Frustrating spins 2 on a square with coupled diagonals

All 4 sites have spin s = 2. H = Σ J Sᵢ·Sⱼ over 6 bonds:
J = 3 on 2–4
J = 2 on 1–2, 2–3
J = x on 1–3, 1–4, 3–4
As x rises from 0, bound the first point x* at which the ground state's total spin changes.

Bounds are rounded outwards (lower ones down, upper ones up), and the intercepts and slopes of the states' lines are rounded up. Percentages come from the printed bounds.

Write H = A + xB. For x ≤ 0, Lieb–Mattis applies to the sublattices {1,3,4} and {2}, of spins 3×2 = 6 and 2, so S = 4. Let E be the lowest energy with S = 4, and F that of the other 8 sectors. Certified diagonalization (<0.1 s) gives, at x = 0:
S | multiplets | energy ≥ | slope ⟨B⟩ ≤
0 | 5 | −18.001 | −5.999
1 | 12 | −21.421 | −3.036
2 | 16 | −25.130 | 0.947
3 | 17 | −28.944 | 5.941
4 | 15 | −32.813 | 11.940
5 | 10 | −21.270 | 11.886
6 | 6 | −7.328 | 11.859
7 | 3 | 9.071 | 11.887
The one sector left out has energy ≥ 27.999.

Split B into solvable pieces, with S(…) summing spins:
  0.5 S(1,3,4)² ≥ 0
Subtract the squares' s(s+1) terms, 1.5×6 = 9. So B ≥ −9. By Weyl, F ≥ −28.944 − 9x while E's state at x = 0 gives E ≤ −32.812 + 11.94x, so x* ≥ 3.868/20.94 ≥ 0.184.

E and F are concave, so they lie above their chords and below their states' lines ⟨A⟩ + x⟨B⟩. The spin holds while one of E's lines is under F's chords, and has changed once one of F's lines is under E's chords. A coarse scan first finds the spin changed at x = 1, so start there.
x = 1: E ≥ −20.919 with line −32.733 + 11.816x, and F ≥ −24.486 (S = 1) with line −21.371 − 3.114x.
  −32.812 + 11.94x minus F's chord is −3.868 at 0 and 3.614 at 1, so x* ≥ 1×3.868/7.482 ≥ 0.51.
  S = 3's line from x = 0, −28.943 + 5.941x, minus E's chord is 3.87 at 0 and −2.083 at 1, so x* ≤ 1×3.87/5.953 ≤ 0.66.
x = 0.6: E ≥ −25.662 with line −32.795 + 11.891x, and F ≥ −25.392 (S = 3) with line −28.927 + 5.895x.
  [0, 0.6] is safe: at worst, at 0.6, −25.660 < −25.392.
  −32.795 + 11.891x minus F's chord is −0.2684 at 0.6 and 3.582 at 1, so x* ≥ 0.6 + 0.4×0.2684/3.8504 ≥ 0.627.
  −28.927 + 5.895x minus E's chord is 0.272 at 0.6 and −2.113 at 1, so x* ≤ 0.6 + 0.4×0.272/2.385 ≤ 0.646.
x = 0.65: E ≥ −25.0669 with line −32.7914 + 11.884x, and F ≥ −25.0968 (S = 3) with line −28.9239 + 5.8882x.
  −32.7914 + 11.884x minus F's chord is −0.269 at 0.6 and 0.03 at 0.65, so x* ≥ 0.6 + 0.05×0.269/0.299 ≥ 0.6449.
  −28.9239 + 5.8882x minus E's chord is 0.27102 at 0.6 and −0.02967 at 0.65, so x* ≤ 0.6 + 0.05×0.27102/0.30069 ≤ 0.6451.

So 0.6449 ≤ x* ≤ 0.6451. The width is 0.031% of the lower end, and Weyl's bound reached 29% of that end. To first order in x, S = 3 would cross at (−28.944 + 32.813)/(11.94 − 5.941) ≈ 0.645. Classical spins start to cant near 0.667. Further diagonalization finds a ground state with S = 3 at x = 0.647; S = 1 at x = 1; S = 0 at x = 2 and 3; S = 1 at x = 4 and 6; S = 2 at x = 10 and 20.